Casimir bounds for Ni₄Cu₄Cr as a strip of 7 edge-sharing triangles

Sites 1, 4, 6, 9 are Ni²⁺ (s = 1); sites 2, 3, 7, 8 are Cu²⁺ (s = 1/2); site 5 is Cr³⁺ (s = 3/2). H = Σ J Sᵢ·Sⱼ over 15 bonds (model values, cm⁻¹):
J = 60 on 2–4, 6–8
J = 40 on 1–2, 3–4, 6–7, 8–9
J = 20 on 1–3, 4–5, 4–6, 5–6, 7–9
J = −10 on 2–3, 3–5, 5–7, 7–8
Bound E₀, the lowest of its 5184 energies, by splitting H into solvable pieces.

Bounds are rounded outwards (lower ones down, upper ones up). Gaps, the slack and its shares come from the printed numbers.

If H is a sum of pieces, E₀ is at least the sum of their lowest eigenvalues. S(A) sums the spins on the sites A, so S(A)² = Σ s(s+1) + 2Σ Sᵢ·Sⱼ. Two such spins of sizes a and b, coupled to c (written a ⊗ b → c), have S(A)·S(B) = [c(c+1) − a(a+1) − b(b+1)]/2. Images are under (1 9)(2 8)(3 7)(4 6).

Minimizing each bond, E₀ ≥ −4×40×(1/2)×(1 + 1) − 2×20×(1/2)×(1 + 1) − 2×10×(1/2)×(1/2) − 2×60×(1/2)×(1 + 1) − 2×10×(1/2)×(3/2) − 2×20×1×(3/2 + 1) − 20×1×(1 + 1) = −480. That would need S₄·S(2,3,5,6) = −2×1 − 2.5 − 2 = −6.5, below its minimum −4.5.

A star is a site with some of its neighbours. A linear program shares the couplings among stars:
  10 S₄·S(2,3,5,6) ≥ −10×1×(7/2 + 1) = −45; likewise S₆·S(4,5,7,8)
  10 S₄·S(2,3,5) ≥ −10×1×(5/2 + 1) = −35; likewise S₆·S(5,7,8)
  40 S₂·S(1,4) ≥ −40×(1/2)×(2 + 1) = −60; likewise S₈·S(6,9)
  20 S₃·S(1,4) ≥ −20×(1/2)×(2 + 1) = −30; likewise S₇·S(6,9)
  −10 S₂·S₃ ≥ −10×(1/2)×(1/2) = −2.5; likewise S₇·S₈
  −10 S₃·S₅ ≥ −10×(1/2)×(3/2) = −7.5; likewise S₅·S₇
Pairs in several pieces get their full J: 40 + 2×10 = 60 on 2–4; 20 + 2×10 = 40 on 3–4; 2×10 = 20 on 4–5, 4–6 (and pairs equivalent by symmetry). So E₀ ≥ −2×45 − 2×35 − 2×60 − 2×30 − 2×2.5 − 2×7.5 = −360. No weights do better: ⟨Sᵢ·Sⱼ⟩ = −0.5 on 1–2, 3–4, 6–7, 8–9; −1 on 1–3, 2–4, 4–6, 6–8, 7–9; 0.25 on 2–3, 7–8; 0.75 on 3–5, 5–7; −2 on 4–5, 5–6 obeys all such inequalities at this energy. But it makes S(4,5,6)² = 7.75 + 2×(−2×2 − 1) = −2.25, below its minimum 0.75.

Adding triangles:
  40 S₂·S(1,4) ≥ −40×(1/2)×(2 + 1) = −60; likewise S₈·S(6,9)
  20 S₃·S(1,4) ≥ −20×(1/2)×(2 + 1) = −30; likewise S₇·S(6,9)
  20 S₄·S(2,3) ≥ −20×1×(1 + 1) = −40; likewise S₆·S(7,8)
  10 S(4,5,6)² ≥ 10×(1/2)×(3/2) = 7.5
  −10 S₂·S₃ ≥ −10×(1/2)×(1/2) = −2.5; likewise S₇·S₈
  −10 S₃·S₅ ≥ −10×(1/2)×(3/2) = −7.5; likewise S₅·S₇
Pairs in several pieces get their full J: 40 + 20 = 60 on 2–4; 2×20 = 40 on 3–4 (and pairs equivalent by symmetry). Subtract the squares' s(s+1) terms, 20×2 + 10×3.75 = 77.5. So E₀ ≥ −2×60 − 2×30 − 2×40 + 7.5 − 2×2.5 − 2×7.5 − 77.5 = −350. Bicliques such as S(1,4)·S(2,3) gain nothing.

S(A)², S(B)² and S(A)·S(B) commute, so mixed pieces are solvable too, bonded or not:
  10 S₄·S(2,3,5,6) + 2 S(2,3,5,6)² is least at 1 ⊗ 5/2 → 3/2: 10×(−3.5) + 2×8.75 = −17.5 [2 images]
  20 S(1,4)·S(2,3) ≥ −20×1×(2 + 1) = −60; likewise S(6,9)·S(7,8)
  −4 S₂·S(5,6,7) + 0.5 S(5,6,7)² is least at 1/2 ⊗ 2 → 5/2: −4×1 + 0.5×6 = −1 [2 images]
  5 S(2,4)·S(3,5) + 5 S(2,4)² − 5 S(3,5)² is least at 3/2 ⊗ 2 → 1/2: 5×(−4.5) + 5×3.75 − 5×6 = −33.75 [2 images]
  20 S₂·S(1,4) ≥ −20×(1/2)×(2 + 1) = −30; likewise S₈·S(6,9)
  −5 S₅·S(2,7) + 2 S(2,7)² is least at 3/2 ⊗ 1 → 5/2: −5×1.5 + 2×2 = −3.5 [2 images]
  −19 S₂·S₃ ≥ −19×(1/2)×(1/2) = −4.75; likewise S₇·S₈
  4 S₃·S₄ ≥ −4×(1/2)×(1 + 1) = −4; likewise S₆·S₇
  −4 S₃·S₆ ≥ −4×(1/2)×1 = −2; likewise S₄·S₇
Pairs in several pieces get their full J: 2×20 = 40 on 1–2; 5 + 4 − 19 = −10 on 2–3; 2×20 + 2×10 = 60 on 2–4; 5 + 4 − 4 − 5 = 0 on 2–5; 4 − 4 = 0 on 2–6, 2–7, 3–6; 20 + 10 + 5 + 4 + 1 = 40 on 3–4; 4 + 1 − 5 − 10 = −10 on 3–5; 10 + 5 + 4 + 1 = 20 on 4–5; 2×10 = 20 on 4–6 (and pairs equivalent by symmetry). Subtract the squares' s(s+1) terms, 15×2 + 17×0.75 − 5×3.75 = 24. So E₀ ≥ −2×17.5 − 2×60 − 2×1 − 2×33.75 − 2×30 − 2×3.5 − 2×4.75 − 2×4 − 2×2 − 24 = −337.

Any state's mean energy bounds E₀ from above. A collinear state with 2, 3, 5, 7, 8 down frustrates 4–6 and gives −4×30 − 4×20 − 2×10 − 2×7.5 − 2×2.5 + 20 = −220. In a coupled state Sᵢ acts as gᵢS(A) (projection theorem), with g = 1 at first. Joining A to B adds the energy K times the product S(A)·S(B), where K = Σ J gᵢgⱼ over the bonds between them:
  Align S(1,4) to 2: g = 1/2.
  Align S(2,3) to 1: g = 1/2, inner bonds −10×0.25 = −2.5.
  Align S(6,9) to 2: g = 1/2.
  Align S(7,8) to 1: g = 1/2, inner bonds −10×0.25 = −2.5.
  S(1,4) with S(2,3), 2 ⊗ 1 → 1: product (2 − 6 − 2)/2 = −3, K = 2×40×(1/2)×(1/2) + 20×(1/2)×(1/2) + 60×(1/2)×(1/2) = 40, energy −120; g scales by (6 − 3)/2 = 3/2 and −1/2.
  S(6,9) with S(7,8), 2 ⊗ 1 → 1: product (2 − 6 − 2)/2 = −3, K = 2×40×(1/2)×(1/2) + 60×(1/2)×(1/2) + 20×(1/2)×(1/2) = 40, energy −120; g scales by (6 − 3)/2 = 3/2 and −1/2.
  S(1,2,3,4) with S(6,7,8,9), 1 ⊗ 1 → 2: product (6 − 2 − 2)/2 = 1, K = 20×(3/4)×(3/4) = 11.25, energy 11.25; g scales by 1/2 and 1/2.
  S(1,2,3,4,6,7,8,9) with S₅, 2 ⊗ 3/2 → 1/2: product (0.75 − 6 − 3.75)/2 = −4.5, K = −2×10×(−1/8) + 2×20×(3/8) = 17.5, energy −78.75.
So E₀ ≤ −2×2.5 − 2×120 + 11.25 − 78.75 = −312.5, with S = 1/2.

method | certified E₀ | relative gap to −316.50
15 bonds | ≥ −480.00 | 52%
+ 65 stars | ≥ −360.00 | 14%
+ 7 triangles | ≥ −350.00 | 11%
+ 6 bicliques | ≥ −350.00 | 11%
18 pieces as above | ≥ −337.00 | 6.5%
best mixed pieces found (0.3 s) | ≥ −326.59 | 3.2%
SDP, ⟨O†O⟩ ≥ 0 for O linear in the spins (20 moments, <0.1 s) | ≥ −511.71 | 62%
SDP, O quadratic (296 moments, 0.1 s) | ≥ −317.72 | 0.39%
collinear | ≤ −220.00 | 30%
coupled | ≤ −312.50 | 1.3%
diagonalization (blocks ≤ 230, <0.1 s) | −316.51 to −316.50 | 0

Uncertified ⟨Sᵢ·Sⱼ⟩, averaged over images, in the ground state (coupled state in brackets): −0.72 (−0.75) on 1–2, −0.70 (−0.75) on 1–3, 0.25 (0.25) on 2–3, −0.77 (−0.75) on 2–4, −0.77 (−0.75) on 3–4, 0.62 (0.56) on 3–5, −1.76 (−1.69) on 4–5, 0.55 (0.56) on 4–6. The last split's slack, −316.5 + 337 = 20.5, divides among its pieces by how far their means in that state (from unrounded correlations) exceed their minima:
piece | mean | minimum | share with images
−4 S₃·S₆ | 0.9 | −2 | 28%
5 S(2,4)·S(3,5) + 5 S(2,4)² − 5 S(3,5)² | −31.2 | −33.75 | 25%
10 S₄·S(2,3,5,6) + 2 S(2,3,5,6)² | −15.96 | −17.5 | 15%
4 S₃·S₄ | −3.10 | −4 | 9%
−5 S₅·S(2,7) + 2 S(2,7)² | −2.66 | −3.5 | 8%
20 S(1,4)·S(2,3) | −59.22 | −60 | 8%
−4 S₂·S(5,6,7) + 0.5 S(5,6,7)² | −0.59 | −1 | 4%
20 S₂·S(1,4) | −29.72 | −30 | 3%
−19 S₂·S₃ | −4.73 | −4.75 | <0.5%

Diagonalization finds S = 1/2 for the ground state. It puts other total spins, led by 3/2, above −303.46, so at least 13.04 cm⁻¹ higher.